Ground-state conditions that use the Hamiltonian: 6 electrons in 6 orbitals of ZnO(CO) with its C–O4 bond stretched to 2.00 Å

ZnO(CO), linear at the metal, with its C–O4 bond stretched from 1.15 to 2.00 Å. It lies along z. Bond lengths in Å: Zn–C 1.82. We keep 6 electrons in 6 localized RHF/def2-SVP orbitals, and freeze the other 46. Filled in the mean field: 1 = σ(Zn–C), 2 = sp(O2), 3 = σ(C–O4). Empty: 4 = px(C), 5 = py(C), 6 = σ*(Zn–C).

H = Σ h_pq E_pq + ½ Σ (pq|rs)(E_pq E_rs − δ_qr E_ps), where E_pq = a_p†a_q + b_p†b_q, and a and b annihilate up and down electrons. Our bounds are for this finite model, defined by these rounded integrals, with h_pq = h_qp, (pq|rs) = (qp|rs) = (rs|pq) and all others zero. All energies are in millihartree.
h11 = −2659, h22 = −2113, h33 = −2389, h44 = −2321, h55 = −2321, h66 = −1528, h12 = −4, h13 = −151, h16 = 287, h23 = −4, h26 = −29, h36 = 21
(11|11) = 659, (11|22) = 167, (11|33) = 415, (11|44) = 520, (11|55) = 520, (11|66) = 464, (22|22) = 861, (22|33) = 124, (22|44) = 169, (22|55) = 169, (22|66) = 217, (33|33) = 630, (33|44) = 508, (33|55) = 508, (33|66) = 324, (44|44) = 574, (44|55) = 517, (44|66) = 388, (55|55) = 574, (55|66) = 388, (66|66) = 386
(12|12) = 1, (13|13) = 11, (14|14) = 65, (15|15) = 65, (16|16) = 90, (24|24) = 4, (25|25) = 4, (26|26) = 20, (34|34) = 60, (35|35) = 60, (36|36) = 7, (45|45) = 28, (46|46) = 20, (56|56) = 20
(11|12) = 7, (11|13) = −1, (11|16) = −132, (11|23) = 2, (11|26) = −25, (11|36) = −14, (22|12) = 6, (22|13) = −3, (22|16) = 16, (22|26) = 103, (22|36) = −9, (33|12) = 7, (33|13) = 19, (33|16) = −94, (33|23) = −4, (33|26) = −16, (33|36) = 16, (44|12) = 8, (44|13) = 28, (44|16) = −121, (44|26) = −16, (44|36) = −7, (55|12) = 8, (55|13) = 28, (55|16) = −121, (55|26) = −16, (55|36) = −7, (66|12) = 2, (66|13) = −1, (66|16) = −56, (66|23) = 2, (66|26) = −13, (66|36) = −14
(12|13) = 1, (12|16) = −7, (12|26) = 1, (12|36) = 1, (13|16) = −7, (13|36) = −2, (14|24) = 2, (14|34) = 40, (14|46) = −28, (15|25) = 2, (15|35) = 40, (15|56) = −28, (16|23) = 1, (16|26) = 4, (16|36) = −3, (23|26) = −1, (23|36) = −1, (24|34) = 1, (24|46) = −1, (25|35) = 1, (25|56) = −1, (26|36) = 1, (34|46) = −15, (35|56) = −15

We want to raise a lower bound on the energy E of the lowest singlet by using that it is an eigenstate, and not just any state. The variational 2-RDM (two-electron reduced density matrix) lower bound, or bootstrap, is a semidefinite program. Its unknowns are the one- and two-body moments (expectation values), and it minimizes ⟨H⟩ under conditions that the true state meets. The moments that it finds, the minimizer, need not be those of any state. They can be taken real, and averaged over spin rotations and the changes of orbitals' signs that leave H unchanged. We start with the sum rules ⟨N⟩ = 6, ⟨E_pq N⟩ = 6⟨E_pq⟩ and ⟨S²⟩ = 0, and with ⟨O†O⟩ ≥ 0 for every O that removes two electrons (the P condition), adds two (Q) or moves one (G). We first tried the removal, attachment and spin-flip conditions below on top of P, Q and G, with thresholds just under the exact ones, and together they closed 9% of the gap. At each step we try further conditions, going on to larger ones, up to a limit, if none gains much. We shortlist them by their results, and from that list keep the cheapest that gains at least half as much as the best.

For orbital 1, say, α1 = a1†a1, β1 = b1†b1, α1′ = 1 − α1, n1 = E11, m1 = 2 − n1, S1 is its spin, and z1 and d1 project on zero and double occupation. A configuration lists the number of electrons in each orbital. The upper bound comes from a trial state, here the lowest singlet eigenvector, at −9400.219. Its main configurations, with their weights rounded down, are 222000 97.2%, 220200 0.61%, 220020 0.61%, 022200 0.33%, 022020 0.33%, 121200 0.29%. Numbers are computed in floating point unless they are called proved. Proved bounds are rounded outwards. Unproved energies and gains can be off by 1 in their last digit, as we round them so that they add up. Working uses the printed numbers, an expectation value given without working uses the unrounded moments, and a 0 may be a small number rounded.

Erdahl's T1 condition is ⟨O†O + OO†⟩ ≥ 0 for any sum O of products of three annihilators. The three-body terms cancel.
If O takes the state into sectors whose energies are all at least E + Δ, then ⟨O†[H, O]⟩ ≥ Δ⟨O†O⟩. With O a combination of single annihilators (removal) or creators (attachment), this is a matrix condition on the two-body moments, as in the extended Koopmans theorem. For spin flips, O is a combination of the a_p†b_q, and we add the same inequality for O†, which cancels the three-body terms.

We need proved thresholds Δ. The trial state proves E ≤ −9400.219, and P, Q, G and all of T1 prove these bounds on the neighbouring sectors, all rounded outwards.
Removing an electron gives a doublet, at least −8811.085. So removal energies are at least −8811.085 − (−9400.219) ≥ 589.
Adding an electron gives a doublet, at least −9477.529. So attachment energies are at least −9477.529 − (−9400.219) ≥ −78.
Flipping a spin gives a triplet, at least −9328.907. So spin-flip energies are at least −9328.907 − (−9400.219) ≥ 71.

Step 1. P, Q and G give −9401.439, which leaves a gap of 1.220. We show a few of the moments, rounded, in units of 10⁻⁵. We mostly pick ones that differ a lot from the trial state's, or that a test below depends on.
moment | meaning | trial state | minimizer
m2 | holes in sp(O2) | 25 | 223
n4 | electrons in px(C) | 2530 | 2770
m1m2 | holes in σ(Zn–C) times holes in sp(O2) | 8 | 263
m2n6 | holes in sp(O2) times electrons in σ*(Zn–C) | 31 | 412
m3n6 | holes in σ(C–O4) times electrons in σ*(Zn–C) | 54 | 652
S2·S3 | spin correlation of sp(O2) and σ(C–O4) | −1 | −130
E61² | a pair from σ(Zn–C) to σ*(Zn–C) | −9795 | −11391
Against the trial state, the minimizer changes the terms of H that move no electrons by +2.53. Among the others, it saves most on moving a pair from σ(Zn–C) to σ*(Zn–C) (−1.44).
With K = n4 + n5 + n6 electrons excited, ⟨K(K − 1)⟩/⟨K⟩ would be 1 for double excitations alone. It is 1.02 in the trial state and 1.35 in the minimizer, whose excitations come in larger bunches.

The largest Δ at which each condition holds in the trial state is 605 for removal, −45 for attachment and 81 for spin flips, and in the minimizer 605, −203 and 12. That leaves out the eigenvectors of the right-hand side's matrix with eigenvalues under 0.0001.

At each step we search separately for broken removal, attachment and spin-flip inequalities, and reserve up to two numbered tests for them in this step, and up to one in each later step, even if other kinds of test promise more. To find the other numbered tests, we scan thousands of simple inequalities at the minimizer, and pick a few that it breaks, favouring short ones with a large estimated gain.

(1) This tests the energy of adding an electron to sp(O2), with O = a2†. We write out the commutator's largest terms, with the moments as plain numbers, and add the others last.
⟨O†[H, O]⟩ = ⟨−335.5 m2 + 103.5 m2n6 − 10 E62² − 83.25 m1m2 − 62 m2m3 + 83.5 m2n5 + 83.5 m2n4 + …⟩ = −335.5(0.00223) + 103.5(0.00412) − 10(−0.02329) − 83.25(0.00263) − 62(0.00242) + 83.5(0.00173) + 83.5(0.00173) + (−0.021) ≈ −0.19
⟨O†O⟩ = ⟨½ m2⟩ = 0.00111
With Δ = −78, ⟨O†[H, O]⟩ − Δ⟨O†O⟩ = −0.19 + 78(0.00111) ≈ −0.103, which is impossible. The trial state gives 0.13. Mixing in 0.103/0.233 ≈ 44% of the trial state would repair it, so alone it can close at most that much of the gap.

(2) This tests the energy of flipping a spin in px(C) and py(C), with O = a4†b4 + a5†b5.
⟨[O†, [H, O]]⟩ = ⟨−(160/3) E31n5 − (160/3) E31n4 − (320/3) E41E34 − (320/3) E51E35 + 160 S3·S5 + 160 S3·S4 + (112/3) E61n5 + …⟩ = −(160/3)(−0.02062) − (160/3)(−0.02062) − (320/3)(0.00979) − (320/3)(0.00979) + 160(−0.00057) + 160(−0.00057) + (112/3)(0.00107) + 0.033 ≈ 0.001
⟨O†O + OO†⟩ = ⟨n4 + n5 − 2 d4 − 2 d5 + (8/3) S4·S5⟩ = 0.00115
With Δ = 71, ⟨[O†, [H, O]]⟩ − Δ⟨O†O + OO†⟩ = 0.001 − 71(0.00115) ≈ −0.081, which is impossible. The trial state gives 0.

(3) X = α1′ + α2′ + β2′ − β6 takes integer values, so X(X − 1) ≥ 0.
⟨½X(X − 1)⟩ = ⟨β6 + α1′α2′ + α1′β2′ − α1′β6 + α2′β2′ − α2′β6 − β2′β6⟩ = 366 + 62 + 69 − 360 + 16 − 102 − 104 = −53, which is impossible. The trial state gives 13.3. So alone it can close at most 53/66.3 ≈ 80% of the gap.

T2 is like T1, but for products of a creator followed by two annihilators. Braces limit O to some orbitals. Doublet or quartet limits O to that spin.
A condition's cost is its number of Lagrange multipliers: one for an equation or inequality, and r(r + 1)/2 for each spin block with r rows, which makes 2034 for P, Q and G. Its least eigenvalue is that of its matrix at the current minimizer, in the moments' units, with a row for each distinct product of operators. Its gain is the rise in the bound when we add it and solve again.
To search for good orbitals for a type of condition, we estimate the gains of many choices, solve with up to three of the most promising, and list the best. Other candidates may just take the orbitals of a numbered test. In all we solve with 9 conditions, and list 7.
condition | cost | least eigenvalue | gain
(1) alone | 1 | – | 0.030
(2) alone | 1 | – | 0.009
(3) alone | 1 | – | 0.038
attachment energies ≥ −78 | 21 | – | 0.058
removal energies ≥ 589 | 21 | – | 0.000
quartet T2 on {1,3,6} | 45 | −138 | 0.618
spin-flip energies ≥ 71 | 666 | – | 0.109
We keep quartet T2 on {1,3,6}, and the gap falls to 0.602.

Step 2.
moment | meaning | trial state | minimizer
m2 | holes in sp(O2) | 25 | 176
m1m2 | holes in σ(Zn–C) times holes in sp(O2) | 8 | 216
m2n6 | holes in sp(O2) times electrons in σ*(Zn–C) | 31 | 299
n4n6 | electrons in px(C) times electrons in σ*(Zn–C) | 11 | 273
E41E43 | electrons from σ(Zn–C) to px(C) and from σ(C–O4) to px(C) | −7471 | −7921
⟨K(K − 1)⟩/⟨K⟩ is 1.19, against 1.02 in the trial state.

(4) This tests the energy of adding an electron to σ(Zn–C) and sp(O2), with O = −a1† + 15 a2†.
⟨O†[H, O]⟩ = ⟨−75660 m2 + 23287.5 m2n6 − 2220 E62² − 18765.75 m1m2 − 13991.5 E21 + 18735 m2n5 + 18735 m2n4 + …⟩ = −75660(0.00176) + 23287.5(0.00299) − 2220(−0.02153) − 18765.75(0.00216) − 13991.5(−0.0024) + 18735(0.00174) + 18735(0.00174) + (−67.105) ≈ −24.597
⟨O†O⟩ = ⟨½ m1 + (225/2) m2 + 15 E21⟩ = 0.17475
With Δ = −78, ⟨O†[H, O]⟩ − Δ⟨O†O⟩ = −24.597 + 78(0.17475) = −10.9665, which is impossible. The trial state gives 22.77. So alone it can close at most 10.9665/33.7365 ≈ 33% of the gap.

(5) This tests the amplitude for moving a pair from σ(Zn–C) to σ*(Zn–C) with the T1 operators u = a2a6b6, v = a1a2b6 and w = a1b1a2, writing (u,v) for ⟨u†v + vu†⟩.
(u,u) = ⟨α2α6β6 + α2′α6′β6′⟩ = ⟨α2′ − α2′α6 − α2′β6 + α6β6⟩ = 88 − 76 − 73 + 283 = 222
(v,v) = ⟨α1α2β6 + α1′α2′β6′⟩ = ⟨β6 + α1′α2′ − α1′β6 − α2′β6⟩ = 288 + 41 − 278 − 73 = −22, which is already impossible
(w,w) = ⟨α1β1α2 + α1′β1′α2′⟩ = ⟨1 − α1′ − β1′ − α2′ + α1′β1′ + α1′α2′ + β1′α2′⟩ = 100000 − 1271 − 1271 − 88 + 959 + 41 + 67 = 98437
(u,v) = ⟨a6†a1α2′ − a6†a1β6⟩ = 15 − (−4) = 19
(u,w) = ⟨a6†b6†b1a1⟩ = −5013
(v,w) = ⟨−b6†b1 + b6†b1α1′ + b6†b1α2′⟩ = −32 + 16 + 10 = −6
For O = 19u − 18v + w, (O,O) = 361(222) + 324(−22) + 98437 − 684(19) + 38(−5013) − 36(−6) = −31823, which is impossible. The trial state gives 7179.

We can ask that a few orbitals have a positive reduced density matrix, with only the electron numbers and spins that the other orbitals can complete. Its higher moments are new unknowns, shared with any other condition on those orbitals. The stability condition is ⟨[O†, [H, O]]⟩ ≥ 0 for every combination O of the E_pq, which keeps N and S and so can't lower the energy. A density matrix has a row for each allowed state. Higher moments are chosen to make the least eigenvalue as large as possible, even where kept conditions share them.
We solve with 10 conditions, and list 8.
condition | cost | least eigenvalue | gain
(4) alone | 1 | – | 0.010
(5) with any coefficients | 6 | −47 | 0.096
attachment energies ≥ −78 | 21 | – | 0.011
removal energies ≥ 589 | 21 | – | 0.000
quartet T2 on {1,2,6} | 45 | −39 | 0.081
density matrix of {1,2,6} | 105 | −6.5 | 0.171
spin-flip energies ≥ 71 | 666 | – | 0.045
stability condition | 666 | – | 0.000
We keep (5) with any coefficients, and the gap falls to 0.506.

Step 3.
moment | meaning | trial state | minimizer
n4 | electrons in px(C) | 2530 | 2705
m1m2 | holes in σ(Zn–C) times holes in sp(O2) | 8 | 136
m3n6 | holes in σ(C–O4) times electrons in σ*(Zn–C) | 54 | 364
n4n6 | electrons in px(C) times electrons in σ*(Zn–C) | 11 | 229
E41E43 | electrons from σ(Zn–C) to px(C) and from σ(C–O4) to px(C) | −7471 | −7904

(6) This tests the energy of flipping a spin in px(C), with O = a4†b4.
⟨[O†, [H, O]]⟩ = ⟨−(160/3) E31n4 − (320/3) E41E34 + (112/3) E61n4 + (224/3) E41E64 + 160 S3·S4 + 40 E43E64 + 20 E63n4 + …⟩ = −(160/3)(−0.0216) − (320/3)(0.01057) + (112/3)(0.00136) + (224/3)(−0.00056) + 160(−0.00013) + 40(0.00037) + 20(−0.00072) + (−0.014) ≈ −0.001
⟨O†O + OO†⟩ = ⟨n4 − 2 d4⟩ = 0.00022
With Δ = 71, ⟨[O†, [H, O]]⟩ − Δ⟨O†O + OO†⟩ = −0.001 − 71(0.00022) ≈ −0.017, which is impossible. The trial state gives 0.

(7) This tests the amplitude for moving a pair from σ(Zn–C) to σ*(Zn–C) with the T2 operators u = b1†a2a6, v = b6†a2a6 and w = b6†a1a2.
(u,u) = ⟨β1′α2α6 + β1α2′α6′⟩ = ⟨α2′ − β1′α2′ + β1′α6 − α2′α6⟩ = 59 − 42 + 273 − 42 = 248
(v,v) = ⟨α2α6β6′ + α2′α6′β6⟩ = ⟨α6 − α2′α6 + α2′β6 − α6β6⟩ = 291 − 42 + 36 − 285 = 0
(w,w) = ⟨α1α2β6′ + α1′α2′β6⟩ = ⟨1 − α1′ − α2′ − β6 + α1′α2′ + α1′β6 + α2′β6⟩ = 100000 − 1262 − 59 − 291 + 26 + 273 + 36 = 98723
(u,v) = ⟨b6†b1α2′ − b6†b1α6⟩ = 11 − (−4) = 15
(u,w) = ⟨a6†b6†b1a1⟩ = −4987
(v,w) = ⟨−a6†a1 + a6†a1α2′ + a6†a1β6⟩ = −32 + 7 + (−4) = −29
For O = 20u − 20v + w, (O,O) = 400(248) + 400(0) + 98723 − 800(15) + 40(−4987) − 40(−29) = −12397, which is impossible. The trial state gives 1793.

T2′ extends T2 by letting each of its two squares add its own single annihilators, on any of the same orbitals, to O.
We solve with 19 conditions, and list 11.
condition | cost | least eigenvalue | gain
(7) alone | 1 | – | 0.021
(6) alone | 1 | – | 0.000
attachment energies ≥ −78 | 21 | – | 0.000
removal energies ≥ 589 | 21 | – | 0.000
quartet T2 on {1,2,6} | 45 | −19 | 0.039
T2′ on {3,6} | 81 | −4.5 | 0.004
density matrix of {1,2,6} | 105 | −2.0 | 0.075
(7) for every choice of orbitals | 120 | – | 0.021
T1 on {1,3,4,5} | 220 | −41 | 0.124
quartet T2 on {1,2,3,6} | 300 | −36 | 0.132
spin-flip energies ≥ 71 | 666 | – | 0.013
We keep the density matrix of {1,2,6}, and the gap falls to 0.431.

Step 4.
moment | meaning | trial state | minimizer
n4 | electrons in px(C) | 2530 | 2706
m1m3 | holes in σ(Zn–C) times holes in σ(C–O4) | 647 | 1070
m1n6 | holes in σ(Zn–C) times electrons in σ*(Zn–C) | 1004 | 1065
m3n6 | holes in σ(C–O4) times electrons in σ*(Zn–C) | 54 | 455
E41E43 | electrons from σ(Zn–C) to px(C) and from σ(C–O4) to px(C) | −7471 | −7883
Against the trial state, the minimizer changes the terms of H that move no electrons by +1.16. Among the others, it saves most on moving two electrons from σ(Zn–C) and σ(C–O4) to px(C) (−0.33), then two electrons from σ(Zn–C) and σ(C–O4) to py(C) (−0.33), then a pair from σ(C–O4) to px(C) (−0.25).
⟨K(K − 1)⟩/⟨K⟩ is 1.18, against 1.02 in the trial state.

(8) This tests the energy of flipping a spin in sp(O2), px(C) and py(C), with O = a2†b2 + 9 a4†b4 + 9 a5†b5.
⟨[O†, [H, O]]⟩ = ⟨−4320 E31n5 − 4320 E31n4 − 8640 E51E35 − 8640 E41E34 + 3024 E61n5 + 3024 E61n4 + 6048 E41E64 + …⟩ = −4320(−0.02103) − 4320(−0.02103) − 8640(0.01029) − 8640(0.01029) + 3024(0.0016) + 3024(0.0016) + 6048(−0.00079) + (−9.819) ≈ −1.032
⟨O†O + OO†⟩ = ⟨m2 + 81 n4 + 81 n5 − 2 z2 − 162 d4 − 162 d5 + 24 S2·S4 + 24 S2·S5 + 216 S4·S5⟩ = 0.04123
With Δ = 71, ⟨[O†, [H, O]]⟩ − Δ⟨O†O + OO†⟩ = −1.032 − 71(0.04123) ≈ −3.959, which is impossible. The trial state gives 0.09.

(9) This tests the amplitude for moving an electron from σ(Zn–C) to σ(C–O4) with the T1 operators u = a1a2a6 and v = a2a3a6.
(u,u) = ⟨α1α2α6 + α1′α2′α6′⟩ = ⟨α6 + α1′α2′ − α1′α6 − α2′α6⟩ = 280 + 6 − 267 − 18 = 1
(v,v) = ⟨α2α3α6 + α2′α3′α6′⟩ = ⟨α6 + α2′α3′ − α2′α6 − α3′α6⟩ = 280 + 8 − 18 − 113 = 157
(u,v) = ⟨a3†a1α2′ − a3†a1α6⟩ = −5 − 37 = −42
For O = 5u + v, (O,O) = 25(1) + 157 + 10(−42) = −238, which is impossible. The trial state gives 83.

Three sets in braces give the orbitals for each of O's three factors.
We solve with 15 conditions, and list 9.
condition | cost | least eigenvalue | gain
(8) alone | 1 | – | 0.004
removal energies ≥ 589 | 21 | – | 0.000
attachment energies ≥ −78 | 21 | – | 0.000
T1 on {1,2,3,6} | 220 | −27 | 0.025
quartet T2 on {1,2,3,6} | 300 | −19 | 0.079
density matrices of {1,3,6}, {2,3,6}, {3,4,6} and {3,5,6} | 420 | −5.1 | 0.137
spin-flip energies ≥ 71 | 666 | – | 0.006
T1 on {1,3,4,5,6} | 875 | −34 | 0.119
T2′ on {1,2,3,6}†{1,3}{1,3,6} | 898 | −53 | 0.088
We keep quartet T2 on {1,2,3,6}, and the gap falls to 0.352.

Step 5.
moment | meaning | trial state | minimizer
m1m3 | holes in σ(Zn–C) times holes in σ(C–O4) | 647 | 983
m3n4 | holes in σ(C–O4) times electrons in px(C) | 3105 | 3390
m3n5 | holes in σ(C–O4) times electrons in py(C) | 3105 | 3390
m3n6 | holes in σ(C–O4) times electrons in σ*(Zn–C) | 54 | 331
E41E43 | electrons from σ(Zn–C) to px(C) and from σ(C–O4) to px(C) | −7471 | −7843

(10) This tests the amplitude for moving an electron from σ(Zn–C) to σ(C–O4) with the T1 operators u = a3a4b5, v = b3a4a5, w = a1a4b5 and x = b1a4a5.
(u,u) = ⟨α3α4β5 + α3′α4′β5′⟩ = ⟨α3′ − α3′α4 − α3′β5 + α4β5⟩ = 4
(v,v) = ⟨β3α4α5 + β3′α4′α5′⟩ = ⟨β3′ − β3′α4 − β3′α5 + α4α5⟩ = 4
(w,w) = ⟨α1α4β5 + α1′α4′β5′⟩ = ⟨α1′ − α1′α4 − α1′β5 + α4β5⟩ = 190
(x,x) = ⟨β1α4α5 + β1′α4′α5′⟩ = ⟨β1′ − β1′α4 − β1′α5 + α4α5⟩ = 190
(u,v) = ⟨−a3†b5†b3a5⟩ = 0
(u,w) = ⟨−a3†a1 + a3†a1α4 + a3†a1β5⟩ = −46
(u,x) = ⟨−a3†b5†b1a5⟩ = 0
(v,w) = ⟨−a5†b3†b5a1⟩ = 0
(v,x) = ⟨−b3†b1 + b3†b1α4 + b3†b1α5⟩ = −47
(w,x) = ⟨−a1†b5†b1a5⟩ = 0
For O = 4u + 4v + w + x, (O,O) = 16(4) + 16(4) + 190 + 190 + 32(0) + 8(−46) + 8(0) + 8(0) + 8(−47) + 2(0) = −236, which is impossible. The trial state gives 156. So alone it can close at most 236/392 ≈ 60% of the gap.

Three-positivity is ⟨O†O⟩ ≥ 0 for every O with terms of degree one and three, with the three-body moments as new unknowns.
We solve with 25 conditions, and list 12. From a long list like this one we also drop some at random, but never the best of all.
condition | cost | least eigenvalue | gain
(10) alone | 1 | – | 0.001
T1 on {4}{5}{1,3} | 13 | −7.4 | 0.003
removal energies ≥ 589 | 21 | – | 0.000
attachment energies ≥ −78 | 21 | – | 0.000
density matrices of {1,3,6}, {2,3,6}, {3,4,6} and {3,5,6} | 420 | −2.7 | 0.077
T2′ on {1,3,6} | 606 | −35 | 0.027
spin-flip energies ≥ 71 | 666 | – | 0.000
density matrix of {1,3,4,5} | 860 | −2.8 | 0.230
T1 on {1,3,4,5,6} | 875 | −33 | 0.109
quartet T2 on {1,3,4,5,6} | 1275 | −26 | 0.055
all of T1 | 2695 | −34 | 0.120
three-positivity on {1,3,4,5} | 5732 | −128 | 0.196
We keep the density matrix of {1,3,4,5}, and the gap falls to 0.122.

How much does the threshold matter? The least spin-flip energy, from the sectors' lowest eigenvalues, is 78.4. We impose the spin-flip condition with several thresholds, valid or not.
Δ | bound at the start | with our other additions
−29 | −9401.439 | −9400.341
71 | −9401.330 | −9400.341
85 | −9398.944 | −9397.731
130 | over 100 above the trial state | over 100 above the trial state
180 | over 100 above the trial state | over 100 above the trial state
From Δ = 85 on, a result lies above the trial state's −9400.219. So a threshold that is only guessed can give a false bound.

Our five additions cost 1316. Leaving out each addition in turn would lose 0.000, 0.000, 0.012, 0.052 and 0.230. So quartet T2 on {1,3,6}, for one, could now be dropped. For comparison, P, Q and G leave 1.220 alone, or 0.013 with all of T2′.

For the conditions that we kept, the Lagrange multipliers write H as a constant plus terms with nonnegative expectation values (a sum-of-squares certificate, too long to print). Rounding them and the trial state, checking in exact arithmetic and rounding the result outwards proves −9400.342 ≤ E ≤ −9400.219.
Evaluating the certificate in the trial state shows where the remaining gap is, rounded so as to add up: 0.027 in P, 0.021 in Q, 0.007 in G, 0.001 in the density matrix of {1,2,6}, 0.026 in quartet T2 on {1,2,3,6} and 0.040 in the density matrix of {1,3,4,5}. The other conditions have under 0.001 each.